Sums of squares for the gap of a qubit chain with a deformed, magnetized cluster state

On an infinite chain with the states |0⟩, |1⟩, Ω has amplitudes ⋯A(s₁)A(s₂)⋯, where
A(0) = [[0,0], [1,1]]
A(1) = [[1/2,−1/6], [0,0]]
In H = Σhᵢ, each h = P₁ + P₂ + 2P₃ + P₄ acts on 3 adjacent sites. The P's project on the spans of these orthogonal vectors (squared norms in brackets):
P₁: φ₁ = |000⟩ + 6|010⟩ (37)
P₂: φ₂ = |001⟩ − 2|011⟩ (5)
P₃: φ₃ = |100⟩ − 2|110⟩ (5)
P₄: φ₄ = 3|101⟩ + 2|111⟩ (13)
Bound the bulk gap Δ.

All bounds are rounded outwards (lower ones down, upper ones up). The percentage width comes from the printed bounds, as does the percentage after “at least”, which is rounded down.

The entries of A(s₁)A(s₂)A(s₃) give the 3-site states that occur in Ω:
(1,1): −(1/6)|100⟩ − (1/12)|101⟩ − (1/12)|110⟩ + (1/8)|111⟩
(1,2): −(1/6)|100⟩ + (1/36)|101⟩ − (1/12)|110⟩ − (1/24)|111⟩
(2,1): |000⟩ + (1/2)|001⟩ − (1/6)|010⟩ + (1/4)|011⟩
(2,2): |000⟩ − (1/6)|001⟩ − (1/6)|010⟩ − (1/12)|011⟩
They span 4 of 8 dimensions. Products of length 2 span all 2×2 matrices and 3 sites have exactly 4 zero-energy states. So on any longer stretch those differ only by their end indices, and Ω is the infinite chain's only one.

The transfer map E(X) = ΣA(s)XA(s)ᵀ is [[9,−3,−3,1], [0,0,0,0], [0,0,0,0], [36,36,36,36]]/36 on X₁₁,X₁₂,X₂₁,X₂₂. From x²(36x² − 45x + 8) = 0 its top eigenvalue is λ = (15 + √97)/24, with left eigenvector L = [[1,0.6781], [0.6781,0.7854]] and right R = diag(1, 28.27). The next in modulus is 0.2146, so the correlation length is 0.635.

Upper bound. Superpose, with phases zˣ = e^(ikx), the states in which site x has B in place of A, where B(0) = e₂₁ + 2e₂₂, B(1) = 0 in matrix units eᵢⱼ. A term of H feels only the copies with B under it, and each φ contributes (from unrounded λ, L and R, here and below):
φ | N = ⟨φ|BAA + zABA + z²AAB⟩ | weight × tr(N†LNR)/‖φ‖²
φ₁ | (1+2z)e₂₁ + (1+2z)e₂₂ | 3.1068 + 2.4854 cos k
φ₂ | (1/2+(1/2)z)e₂₁ + (−1/6−(1/6)z)e₂₂ | 0.32526 + 0.32526 cos k
φ₃ | −(1/3)ze₁₁ − (1/3)ze₁₂ | 1.3010
φ₄ | −(1/4)ze₁₁ + (1/12)ze₁₂ | 0.019911
The sum 4.7530 + 2.8107 cos k, over λ³tr(LR) = 25.755, is the energy per site: 0.2937 at k = 0. Less their component 1.88 along Ω, copies 0,1,2,3 sites apart overlap by 0.191, 0.0951, 0.0197, 0.00409, and the Fourier sum of all overlaps is the squared norm per site, 0.4309. So Δ ≤ 0.682. The single mode Σₓe^(ikx)(Oₓ − ⟨O⟩)Ω with O = |0⟩⟨0| and k = 0 gives 0.699. Optimizing B on 1, 2, 3, 4, 5, 6 sites (4, 8, 16, 32, 64, 128 parameters, 0.09 s) gives Δ ≤ 0.67725, 0.67654, 0.676426, 0.676410, 0.676409, 0.676408 at k = 0.

A short certificate, checked exactly, is M = 0.78{h₁,h₂} + 0.22{h₂,h₃} + {h₁,h₃} + ΣᵢΣ_P aᵢ(P) g(P) Pᵢ ≥ 0, where h = Σg(P) P:
P | g | a₁, a₂, a₃ | g − Σa
P₁ | 1 | 0.28, 0.03, 0.09 | 0.6
P₂ | 1 | −0.1, 0.3, 0.2 | 0.6
P₃ | 2 | 0.75, 0.63, 0.02 | 0.6
P₄ | 1 | −0.45, 0.93, −0.08 | 0.6
The anticommutators have total weight 1 at each distance up to 2, as in H², and farther terms commute and have products ≥ 0. So the translates of M add up to at most H² − 0.6H, and Δ ≥ 0.6.

Lower bounds. Let εₘ be the least nonzero level of m consecutive terms with open ends. Terms more than 2 apart commute, so their products are ≥ 0, and ‖h‖ ≤ 2. Squaring the block and adding its translates, as Knabe did, then gives Δ ≥ (mεₘ − 2² × 2)/(m − 2), which no length below makes positive. More flexibly, a semidefinite program makes Σᵢⱼhᵢhⱼ/(m − |i − j|) − γΣhᵢ/m + Y⊗1 − 1⊗Y ≥ 0 on the block, where Y acts on the excited states of m − 1 terms, within each class of strings that they connect. Over all translates Y cancels and only distant products are missing, so H² ≥ γH and Δ ≥ γ.
m | largest matrix | εₘ ≥ | unknowns in Y | γ | seconds
3 | 8 | 0.5401 | 24 | 0.629 | 0.03
4 | 16 | 0.5612 | 112 | 0.6693 | 0.04
5 | 32 | 0.5813 | 480 | 0.67588 | 0.1
6 | 64 | 0.5894 | 1984 | 0.676357 | 3
7 | 128 | 0.5914 | – | not run | 0.04
8 | 256 | 0.5918 | – | not run | 0.1

What mattered at m = 6. Each version of that inequality is limited by a worst block state (uncertified), whose products at distance 0, 1, … add up to about the best γ, in units of its energy. With Y = 0 it has 1, 4, 11, 24, 38, 22% of its energy on successive terms, whereas Y forces equal shares.
version | % of its energy in the leading parts of h | products by distance | γ
Y = 0 | P₂: 47, P₁: 26, P₃: 15, P₄: 12 | 1.150, −0.691, 0.028, 0.004, 0.0004, ≈0 | 0.490
no products beyond distance 2 | P₁: 56, P₃: 25, P₂: 13, P₄: 6 | 1.250, −0.631, 0.038 | 0.655
full | P₁: 71, P₃: 19, P₂: 9, P₄: 1 | 1.184, −0.517, 0.008, 0.001, 0.0002, ≈0 | 0.676357
The best trial state puts 72, 9, 18, 1% of its energy in P₁, P₂, P₃, P₄.

So 0.676357 ≤ Δ ≤ 0.676408, a width of 0.0075% of the upper bound. The level ε₈ ≤ 0.5919, with ≈0, <1, 1, 2, 8, 23, 40, 26% of its energy on successive terms, lies at least 12% below Δ: the ends put it inside the bulk gap. A ring of 14 sites has gap 0.676408 (uncertified).